The transverse-field Ising model on a closed ladder of 4 rungs with crossed diagonals, at Γ = 0.5

With Pauli matrices on 8 sites, H = C − Γ Σ Xᵢ and C = Σ J ZᵢZⱼ over 20 bonds:
J = 1 on the path 1–2–…–8, 1–4, 1–5, 1–6, 1–8, 2–5, 2–6, 2–7, 3–6, 3–7, 3–8, 4–7, 4–8, 5–8
Bound the lowest energy E₀.

Bounds are rounded outwards (lower ones down, upper ones up), and the values g(b) are rounded down before they are summed. Errors come from the printed bounds.

C is least, −12, in 2 configurations, such as {1,3,5,7} down, which frustrates 1–5, 2–6, 3–7, 4–8. So −12 − 8×0.5 = −16 ≤ E₀ ≤ −12. Give each site half of its bonds' energy, of size at most ½Σ|J|. Xᵢ anticommutes with that, so E₀ ≥ −8×√(0.5² + 2.5²) ≥ −20.397. That ignores frustration. Sharing out only 0.15C, and bounding the rest by C's minimum, E₀ ≥ −0.85×12 − 8×√(0.5² + 0.375²) ≥ −15.200.

No off-diagonal element is positive, so E₀ ≥ min Hψ/ψ over configurations, for any ψ > 0 (Barta). Take ψ = r^(C/2) with r = 0.66. If flipping site i raises C by 2bᵢ, then Hψ/ψ = Σ g(bᵢ) with g(b) = −b/2 − 0.5×0.66ᵇ, which is at least −2.563 at b = 5, −1.644 at 3, −0.83 at 1, −0.258 at −1, −0.24 at −3, −1.493 at −5. The worst configuration at each value of C:
C | configurations | down spins of the worst | Hψ/ψ
−12 | 2 | {1,3,5,7} | 8g(3) ≥ −13.152
−6 | 16 | {1,3,5} | g(5) + 2g(3) + 4g(1) + g(−3) ≥ −9.411
−4 | 48 | {1,2,3,5} | 2g(3) + 4g(1) + 2g(−1) ≥ −7.124
−2 | 64 | {1,2,3} | 2g(3) + 2g(1) + 4g(−1) ≥ −5.98
0 | 32 | {1,3} | 2g(5) + 4g(−1) + 2g(−3) ≥ −6.638
2 | 32 | {1,2,5} | 4g(1) + 2g(−1) + 2g(−3) ≥ −4.316
4 | 44 | {1,5} | 2g(3) + 4g(−1) + 2g(−5) ≥ −7.306
10 | 16 | {1} | g(5) + 5g(−3) + 2g(−5) ≥ −6.749
20 | 2 | {} | 8g(−5) ≥ −11.944
So Barta's bound is E₀ ≥ −13.152.

The eigenvector certifies −12.33512 ≤ E₀ ≤ −12.33511. It has mean X ≈ 0.17, and weight ≈ 0.94 on the 2 minima of C. Optimized Barta and Rayleigh bounds, with sizes counted after symmetry, and errors from that upper end relative to the 0.33511 that it gains below −12:
  log ψ ∝ C (1 parameter): −13.126 (236%) and −12.243 (27%)
  a weight per bond (2 parameters): −12.364 (8.6%) and −12.310 (7.5%)
  + ZᵢZⱼ at distance 2 (3 parameters): −12.349 (4.1%) and −12.322 (3.9%)
  + any function of each bᵢ (6 parameters): −12.33575 (0.19%) and −12.33448 (0.19%)
Minimizing ⟨H⟩ subject only to ⟨O†O⟩ ≥ 0 needs no enumeration. It gives −12.411 (23%; 10 moments) with O spanned by 1 and single Paulis, −12.411 (23%; 19 moments) with bond ZZ too and −12.33580 (0.21%; 79 moments, 0.6 s) with all bond strings.

The two simple lower bounds at other fields, each retuned, with wC shared out among the sites and the rest bounded by C's minimum:
Γ | w | anticommutation ≥ | r | Barta ≥ | E₀ ≤
0.25 | 0.1 | −13.63 | 0.574 | −12.38 | −12.08
1 | 0.3 | −18.40 | 0.7432 | −15.29 | −13.36
3 | 0.9 | −31.20 | 0.8711 | −27.87 | −25.37
10 | 1 | −82.47 | 0.9537 | −81.40 | −80.45